Conditions for an energy difference from 2-RDM bounds: 10 electrons in 7 orbitals of the nitronium ion with its O1–N–O3 angle at 125°

The nitronium ion (NO₂⁺, SMILES O=[N+]=O, with its heavy atoms numbered from the left), with its O1–N–O3 angle set to 125°. It lies in the yz plane. Bond lengths in Å: O1–N, N–O3 1.09. We keep 10 electrons in 7 delocalized RHF/cc-pVDZ orbitals, named by their main parts, and freeze the other 12. Filled in the mean field: 1 = sp(O1), 2 = sp(O1) − π(O1–N) − π(N–O3), 3 = πx(O1–N) + πx(N–O3), 4 = π(O1–N) − π(N–O3), 5 = πx(O1–N) − πx(N–O3). Empty: 6 = πx*(O1–N–O3), 7 = σ*(O1–N–O3).

H = Σ h_pq E_pq + ½ Σ (pq|rs)(E_pq E_rs − δ_qr E_ps), where E_pq = a_p†a_q + b_p†b_q, and a and b annihilate up and down electrons. Our bounds are for this finite model, defined by these rounded integrals, with h_pq = h_qp, (pq|rs) = (qp|rs) = (rs|pq) and all others zero. Repulsion integrals under 12 were replaced by their mean field. All energies are in millihartree.
h11 = −5735, h22 = −5399, h33 = −5364, h44 = −5152, h55 = −5110, h66 = −4850, h77 = −4775, h12 = −97, h14 = −116, h17 = −111, h24 = 290, h27 = 47, h35 = −345, h36 = −9, h47 = −286, h56 = −330
(11|11) = 798, (11|22) = 483, (11|33) = 442, (11|44) = 497, (11|55) = 494, (11|66) = 460, (11|77) = 470, (22|22) = 541, (22|33) = 503, (22|44) = 490, (22|55) = 463, (22|66) = 516, (22|77) = 557, (33|33) = 547, (33|44) = 470, (33|55) = 494, (33|66) = 554, (33|77) = 540, (44|44) = 541, (44|55) = 501, (44|66) = 475, (44|77) = 512, (55|55) = 545, (55|66) = 495, (55|77) = 485, (66|66) = 582, (66|77) = 558, (77|77) = 630
(12|12) = 90, (13|13) = 28, (14|14) = 62, (15|15) = 55, (16|16) = 44, (17|17) = 47, (23|23) = 19, (24|24) = 132, (25|25) = 15, (26|26) = 20, (27|27) = 113, (34|34) = 13, (35|35) = 162, (36|36) = 136, (37|37) = 19, (45|45) = 21, (46|46) = 12, (47|47) = 117, (56|56) = 138, (57|57) = 13, (67|67) = 25
(11|12) = 129, (11|14) = 52, (11|17) = 17, (11|24) = −144, (11|27) = −53, (11|35) = 169, (11|36) = 58, (11|47) = 149, (11|56) = 167, (22|12) = −13, (22|17) = −16, (22|24) = −20, (22|27) = 41, (22|35) = 21, (22|36) = −43, (22|47) = 13, (22|56) = 21, (33|12) = −28, (33|27) = 38, (33|36) = −55, (44|17) = 32, (44|27) = −50, (44|36) = 39, (55|12) = 14, (55|17) = 28, (55|27) = −42, (55|36) = 62, (66|12) = −27, (66|27) = 49, (66|36) = −68, (77|12) = −45, (77|14) = 16, (77|27) = 59, (77|36) = −59
(12|14) = −17, (12|17) = −15, (12|24) = −64, (12|27) = −47, (12|35) = 63, (12|36) = 46, (12|47) = 51, (12|56) = 61, (13|15) = 36, (13|16) = 26, (14|17) = 38, (14|24) = −21, (14|35) = 33, (14|47) = 40, (14|56) = 30, (15|16) = 44, (15|25) = 12, (16|23) = 12, (16|25) = 14, (17|24) = 14, (17|27) = −32, (17|36) = 30, (23|45) = −13, (23|67) = −14, (24|35) = −122, (24|47) = −110, (24|56) = −106, (27|36) = −95, (35|47) = 110, (35|56) = 141, (45|67) = 12, (47|56) = 105

Let Δ be the energy of the lowest triplet with 10 electrons less that of the lowest singlet with 10, which is a spin gap within these orbitals. The difference of two lower bounds only estimates Δ. A rigorous window takes each lower bound against the other state's upper bound, so its width is the sum of the two gaps. Which conditions narrow it? The variational 2-RDM (two-electron reduced density matrix) lower bound, or bootstrap, is a semidefinite program. Its unknowns are the one- and two-body moments (expectation values), and it minimizes ⟨H⟩ under conditions that the true state meets. The moments that it finds, the minimizer, need not be those of any state. They can be taken real, and averaged over spin rotations and the changes of orbitals' signs that leave H unchanged. For an open shell, averaging over rotations makes the program smaller but the bound weaker. We start with the sum rules ⟨N⟩ = 10, ⟨E_pq N⟩ = 10⟨E_pq⟩ and ⟨S²⟩ = 0 for the singlet, or ⟨N⟩ = 10, ⟨E_pq N⟩ = 10⟨E_pq⟩ and ⟨S²⟩ = 2 for the triplet, and with ⟨O†O⟩ ≥ 0 for every O that removes two electrons (the P condition), adds two (Q) or moves one (G). At each step we try further conditions, going on to larger ones, up to a limit, if none gains much. We shortlist them by their results, and from that list keep for both states the cheapest that narrows the window at least two thirds as much as the best. Where a cost differs between the states we give the larger.

For orbital 1, say, α1 = a1†a1, β1 = b1†b1, α1′ = 1 − α1, n1 = E11, m1 = 2 − n1, q1 = n1 − 1, S1 is its spin, and z1, s1 and d1 project on zero, single and double occupation. Numbers are computed in floating point unless they are called proved. Proved bounds are rounded outwards. Unproved energies and gains can be off by 1 in their last digit, as we round them so that they add up. Working uses the printed numbers, an expectation value given without working uses the unrounded moments, and a 0 may be a small number rounded.

The upper bounds come from trial states. Their main configurations are given as the number of electrons in each orbital, with their weights rounded down.
With 10 electrons, the lowest singlet eigenvector is at −32491.718, with 2222200 93.1%, 2221111 2.1%, 2222020 1.6%, 2112211 0.81%, 2202220 0.62%, 2220202 0.43%.
With 10 electrons, the lowest triplet eigenvector is at −32239.519, with 2222110 95.0%, 2211211 2.0%, 2122111 1.0%, 2112121 0.77%, 2221201 0.26%, 2220112 0.22%.
They put Δ at 252.199.

Step 1. P, Q and G leave gaps of 3.616 and 28.567. So the difference of the two lower bounds has an error of −24.951, and the window on Δ has width 32.183.

We look at the singlet. We show a few of the moments, rounded, in units of 10⁻⁴. We mostly pick ones that differ a lot from the trial state's, or that a test below depends on.
moment | meaning | trial state | minimizer
d6 | πx*(O1–N–O3) doubly occupied | 263 | 308
d7 | σ*(O1–N–O3) doubly occupied | 94 | 124
n6 | electrons in πx*(O1–N–O3) | 868 | 935
z2 | orbital 2 empty | 28 | 47
S1·S2 | spin correlation of sp(O1) and orbital 2 | −4 | −6
E65² | a pair from orbital 5 to πx*(O1–N–O3) | −2458 | −2670
E74² | a pair from orbital 4 to σ*(O1–N–O3) | −1288 | −1578
Against the trial state, the minimizer changes the terms of H that move no electrons by +5.30. Among the others, it saves most on moving a pair from orbital 4 to σ*(O1–N–O3) (−3.40), then a pair from orbital 5 to πx*(O1–N–O3) (−2.93), then a pair from orbital 2 to σ*(O1–N–O3) (−2.26).

To find the numbered tests, we scan thousands of simple inequalities at the minimizer, and pick a few that it breaks, favouring short ones with a large estimated gain.

(1) An odd number of electrons in σ*(O1–N–O3) leaves a net spin. With Y = n7 − 1 and T = 2 S1 + 2 S2 + S7, Y + 2Tz is odd, so its square is at least 1, and averaging over rotations gives 3Y² + 4T² ≥ 3.
⟨Y²⟩ = ⟨1 − n7 + 2 d7⟩ = 10000 − 561 + 2(124) = 9687
⟨T²⟩ = ⟨3 s1 + 3 s2 + ¾ s7 + 8 S1·S2 + 4 S1·S7 + 4 S2·S7⟩ = 3(14) + 3(87) + ¾(312) + 8(−6) + 4(−5) + 4(−64) = 213
⟨3Y² + 4T² − 3⟩ = 3(9687) + 4(213) − 30000 = −87, which is impossible. The trial state gives 119. Mixing in 87/206 ≈ 42% of the trial state would repair it, so alone it can close at most that much of the gap.

We look at the triplet. The unit is now 10⁻³.
moment | meaning | trial state | minimizer
q5 | excess electrons in orbital 5 | 25 | 552
q6 | excess electrons in πx*(O1–N–O3) | 7 | −314
s5 | orbital 5 singly occupied | 975 | 439
q6n7 | excess electrons in πx*(O1–N–O3) times electrons in σ*(O1–N–O3) | 6 | 113
E74E65 | electrons from orbital 4 to σ*(O1–N–O3) and from orbital 5 to πx*(O1–N–O3) | 0 | −137
Against the trial state, the minimizer changes the terms of H that move no electrons by +45.68. Among the others, it saves most on moving two electrons from orbitals 4 and 5 to πx*(O1–N–O3) and σ*(O1–N–O3) (−28.84), then an electron from orbital 3 to πx*(O1–N–O3) (−15.93), then a pair from orbital 3 to πx*(O1–N–O3) (−13.04).

(2) X = n7 − q6 takes integer values, so X² ≥ X.
⟨X⟩ = ⟨n7 − q6⟩ = 226 − (−314) = 540
⟨X²⟩ = ⟨1 + n7 − s6 + 2 d7 − 2 q6n7⟩ = 1000 + 226 − 672 + 2(17) − 2(113) = 362
⟨½X(X − 1)⟩ = ½(362) − ½(540) = −89, which is impossible. The trial state gives 9.6.

(3) An orbital that is empty or doubly occupied acts as a spin ½ (Anderson's pseudospin), which adding a pair flips. W = ¼[(n6 − 1)(n7 − 1) + (E67² + E76²)] is a product of the pseudospins of πx*(O1–N–O3) and σ*(O1–N–O3). It is ¼ or −¾ if neither is singly occupied, and otherwise 0. So W ≤ ¼(1 − s6).
⟨¼(1 − s6) − W⟩ = ⟨¼ + ¼ q6 − ¼ s6 − ¼ q6n7 − ½ E76²⟩ = 250 + ¼(−314) − ¼(672) − ¼(113) − ½(4) = −26.75, which is impossible. The trial state gives 3.2.

Erdahl's T1 condition is ⟨O†O + OO†⟩ ≥ 0 for any sum O of products of three annihilators. The three-body terms cancel. T2 is like T1, but for products of a creator followed by two annihilators. Braces limit O to some orbitals. Three sets in braces give the orbitals for each of O's three factors. Doublet or quartet limits O to that spin. We can ask that a few orbitals have a positive reduced density matrix, with only the electron numbers and spins that the other orbitals can complete. Its higher moments are new unknowns, shared with any other condition on those orbitals.
A condition's cost is its number of Lagrange multipliers: one for an equation or inequality, and r(r + 1)/2 for each spin block with r rows, which makes 3724 for P, Q and G. Its gain is the rise in the bound when we add it and solve again.
To search for good orbitals for a type of condition, we estimate the gains of many choices for one state, solve with up to three of the most promising, and list the best for that state. Other candidates may just take the orbitals of a numbered test. In all we solve with 14 conditions, and list 9.
condition | cost | singlet's gain | triplet's gain | error | width
(1) alone | 1 | 0.031 | 0.000 | −24.982 | 32.152
(2) alone | 1 | 0.000 | 2.714 | −22.237 | 29.469
T2 on {7}†{6}{6} | 1 | 0.000 | 2.962 | −21.989 | 29.221
density matrix of {6,7} | 15 | 0.000 | 13.877 | −11.074 | 18.306
T1 on {3,5,6} | 37 | 0.000 | 3.316 | −21.635 | 28.867
(3) for every choice of orbitals | 42 | 0.000 | 2.607 | −22.344 | 29.576
(2) for every choice of orbitals | 42 | 0.000 | 2.714 | −22.237 | 29.469
quartet T2 on {1,2,4,7} | 300 | 0.397 | 0.068 | −25.280 | 31.718
T2 on {1,2,4}†{4,7}{1,2,4} | 681 | 0.350 | 0.019 | −25.282 | 31.814
We keep the density matrix of {6,7}, and the gaps become 3.616 and 14.690.

Step 2. The triplet has the larger gap.
moment | meaning | trial state | minimizer
q5 | excess electrons in orbital 5 | 25 | 252
s5 | orbital 5 singly occupied | 975 | 748
m2n7 | holes in orbital 2 times electrons in σ*(O1–N–O3) | 30 | 54
m3q6 | holes in orbital 3 times excess electrons in πx*(O1–N–O3) | 9 | 21
E74E65 | electrons from orbital 4 to σ*(O1–N–O3) and from orbital 5 to πx*(O1–N–O3) | 0 | −39

The negative eigenvalues of the whole T1 matrix, over spin orbitals, add up to −47 in those units, with most weight on products of the orbitals 247 (67%), 277 (9%), 147 (7%) and 377 (5%). Those of T2 add up to −293, led by 7†47 (9%), 3†27 (7%), 6†27 (6%) and 6†47 (6%).

(4) X = q5 + q6 − m3, the electrons in orbitals 3, 5 and 6 less 4, takes integer values, so X² ≥ X.
⟨X⟩ = ⟨q5 + q6 − m3⟩ = 252 + 7 − 35 = 224
⟨X²⟩ = ⟨2 + m3 + 2 z3 − s5 − s6 − 2 m3q5 − 2 m3q6 + 2 q5q6⟩ = 2000 + 35 + 2(1) − 748 − 976 − 2(33) − 2(21) + 2(−8) = 189
⟨½X(X − 1)⟩ = ½(189) − ½(224) = −17.5, which is impossible. The trial state gives 0.5.

(5) An odd number of electrons in orbitals 2, 4 and 7 leaves a net spin. With Y = 2 m1 + m2 + m4 − n7 − 1 and T = S2 + S4 + S7, Y + 2Tz is odd, so 3Y² + 4T² ≥ 3.
⟨Y²⟩ = ⟨1 − m2 − m4 + 3 n7 + 8 z1 + 2 z2 + 2 z4 + 2 d7 + 4 m1m2 + 4 m1m4 − 4 m1n7 + 2 m2m4 − 2 m2n7 − 2 m4n7⟩ = 1000 − 36 − 248 + 3(65) + 8(1) + 2(6) + 2(5) + 2(15) + 4(2) + 4(1) − 4(8) + 2(6) − 2(54) − 2(57) = 741
⟨T²⟩ = ⟨¾ s2 + ¾ s4 + ¾ s7 + 2 S2·S4 + 2 S2·S7 + 2 S4·S7⟩ = ¾(24) + ¾(238) + ¾(35) + 2(−3) + 2(−14) + 2(−22) ≈ 145
⟨3Y² + 4T² − 3⟩ = 3(741) + 4(145) − 3000 = −197, which is impossible. The trial state gives 27.8.

T2′ extends T2 by letting each of its two squares add its own single annihilators, on any of the same orbitals, to O.
We solve with 16 conditions, and list 10.
condition | cost | singlet's gain | triplet's gain | error | width
(5) alone | 1 | 0.000 | 0.704 | −10.370 | 17.602
T1 on {4}{7}{1,2} | 13 | 0.000 | 0.767 | −10.307 | 17.539
density matrix of {3,5,6} | 91 | 0.122 | 0.829 | −10.367 | 17.355
quartet T1 on {1,2,3,4,5,7} | 210 | 0.000 | 0.780 | −10.294 | 17.526
T2 on {3,6}†{4,7}{1,2,7} | 308 | 0.000 | 2.173 | −8.901 | 16.133
density matrices of {2,4,7}, {2,6,7}, {3,4,6} and {4,6,7} | 364 | 0.517 | 4.106 | −7.485 | 13.683
T2 on {2,4,7} | 423 | 0.130 | 0.502 | −10.702 | 17.674
quartet T1 | 630 | 0.000 | 0.784 | −10.290 | 17.522
T2′ on {3,6}†{4,7}{1,2,7} | 650 | 0.000 | 2.173 | −8.901 | 16.133
T1 on {1,2,3,4,7} | 875 | 0.064 | 0.859 | −10.279 | 17.383
We keep the density matrices of {2,4,7}, {2,6,7}, {3,4,6} and {4,6,7}, and the gaps become 3.099 and 10.584.

Step 3. The triplet has the larger gap. The unit is now 10⁻⁴.
moment | meaning | trial state | minimizer
m4 | holes in orbital 4 | 288 | 1927
q5 | excess electrons in orbital 5 | 246 | 1902
s5 | orbital 5 singly occupied | 9754 | 8096
E63 | an electron from orbital 3 to πx*(O1–N–O3) | −332 | −109
E62E45 | electrons from orbital 2 to πx*(O1–N–O3) and from orbital 5 to orbital 4 | −100 | −479

We solve with 24 conditions, and list 10. From a long list like this one we also drop some at random, but never the best of all for that state.
condition | cost | singlet's gain | triplet's gain | error | width
quartet T1 on {1,2,4,5,6,7} | 210 | 0.000 | 0.076 | −7.409 | 13.607
T1 on {1,2,4,7} | 220 | 0.041 | 0.054 | −7.472 | 13.588
quartet T2 on {1,2,4,7} | 300 | 0.238 | 0.023 | −7.700 | 13.422
T2 on {2,5,7} | 423 | 0.000 | 0.019 | −7.466 | 13.664
density matrices of {2,3,6,7} and {4,5,6,7} | 1014 | 0.863 | 2.557 | −5.791 | 10.263
quartet T2 on {4,5,7}†{1,3,4,6,7}{2,3,4,6,7} | 1035 | 0.000 | 0.555 | −6.930 | 13.128
T2 on {2,3,6,7} | 2380 | 0.101 | 0.107 | −7.479 | 13.475
T1 on {1,2,3,4,5,7} | 2695 | 0.110 | 0.230 | −7.365 | 13.343
all of T1 | 6958 | 0.321 | 0.472 | −7.334 | 12.890
T2′ on {1,2,3,4,5,7}†{2,6,7}{4,5,6,7} | 10530 | 1.128 | 3.054 | −5.559 | 9.501
We keep the density matrices of {2,3,6,7} and {4,5,6,7}, and the gaps become 2.236 and 8.027.

Step 4. The triplet has the larger gap.
moment | meaning | trial state | minimizer
q5 | excess electrons in orbital 5 | 246 | 1691
s5 | orbital 5 singly occupied | 9754 | 8308
m2n7 | holes in orbital 2 times electrons in σ*(O1–N–O3) | 295 | 428
q5n7 | excess electrons in orbital 5 times electrons in σ*(O1–N–O3) | 253 | 356
E62E45 | electrons from orbital 2 to πx*(O1–N–O3) and from orbital 5 to orbital 4 | −100 | −473

(6) This tests the spins and occupations of orbitals 2, 5 and 7 with the T2 operators u = a5†a2a7, v = b5†a2b7 and w = b5†b2a7, writing (u,v) for ⟨u†v + vu†⟩.
(u,u) = ⟨α2α5′α7 + α2′α5α7′⟩ = ⟨¼ m2 + ¼ n7 + ¼ m2q5 − ¼ m2n7 − ¼ q5n7 − ⅓ S2·S5 + ⅓ S2·S7 − ⅓ S5·S7⟩ = ¼(324) + ¼(622) + ¼(120) − ¼(428) − ¼(356) − ⅓(37) + ⅓(−145) − ⅓(23) ≈ 2.2
(v,v) = ⟨α2β5′β7 + α2′β5β7′⟩ = ⟨¼ m2 + ¼ n7 + ¼ m2q5 − ¼ m2n7 − ¼ q5n7 + ⅓ S2·S5 − ⅓ S2·S7 − ⅓ S5·S7⟩ = ¼(324) + ¼(622) + ¼(120) − ¼(428) − ¼(356) + ⅓(37) − ⅓(−145) − ⅓(23) = 123.5
(w,w) = ⟨β2β5′α7 + β2′β5α7′⟩ = ⟨¼ m2 + ¼ n7 + ¼ m2q5 − ¼ m2n7 − ¼ q5n7 − ⅓ S2·S5 − ⅓ S2·S7 + ⅓ S5·S7⟩ = ¼(324) + ¼(622) + ¼(120) − ¼(428) − ¼(356) − ⅓(37) − ⅓(−145) + ⅓(23) ≈ 114
(u,v) = ⟨a5†b7†b5a7⟩ = ⟨−⅔ S5·S7⟩ = −⅔(23) ≈ −15.3
(u,w) = ⟨a2†b5†b2a5⟩ = ⟨−⅔ S2·S5⟩ = −⅔(37) ≈ −24.7
(v,w) = ⟨−a2†b7†b2a7⟩ = ⟨⅔ S2·S7⟩ = ⅔(−145) ≈ −97
For O = 2u + v + w, (O,O) = 4(2.2) + 123.5 + 114 + 4(−15.3) + 4(−24.7) + 2(−97) ≈ −108, which is impossible. The trial state gives 116.

We solve with 10 conditions, and list 6.
condition | cost | singlet's gain | triplet's gain | error | width
(6) with any coefficients | 6 | 0.000 | 0.148 | −5.643 | 10.115
(6) for every choice of orbitals | 105 | 0.000 | 0.144 | −5.647 | 10.119
quartet T2 on {1,2,4,6,7} | 1275 | 0.184 | 0.041 | −5.934 | 10.038
T2 on {1,2,5,7} | 2380 | 0.130 | 0.342 | −5.579 | 9.791
all of T1 | 6958 | 0.124 | 0.018 | −5.897 | 10.121
T2 on {1,3,4,5,6}†{4,5,7}{1,2,3,4,7} | 10345 | 0.085 | 1.274 | −4.602 | 8.904
We keep T2 on {1,3,4,5,6}†{4,5,7}{1,2,3,4,7}, and the gaps become 2.151 and 6.753.

In one more step we find no promising test that differs much from the earlier ones. We solve with 6 conditions, but the one that we would keep narrows the window by only 2%. We stop without it.

For comparison, P, Q and G would leave 3.092 and 24.313 with all of T1 at a cost of 6958, or 0.199 and 15.285 with all of T2′ at a cost of 74781.

For the member of the multiplet with Sz = S, which S₊ annihilates, instead of the average over rotations, P, Q and G alone would cost 10675 and leave an energy gap of 5.409 for the triplet.

For the conditions that we kept, the Lagrange multipliers write H as a constant plus terms with nonnegative expectation values (a sum-of-squares certificate, too long to print). Rounding them and the trial states, checking in exact arithmetic and rounding the result outwards proves −32493.870 ≤ E(singlet) ≤ −32491.717 and −32246.272 ≤ E(triplet) ≤ −32239.519.
So 245.445 ≤ Δ ≤ 254.351.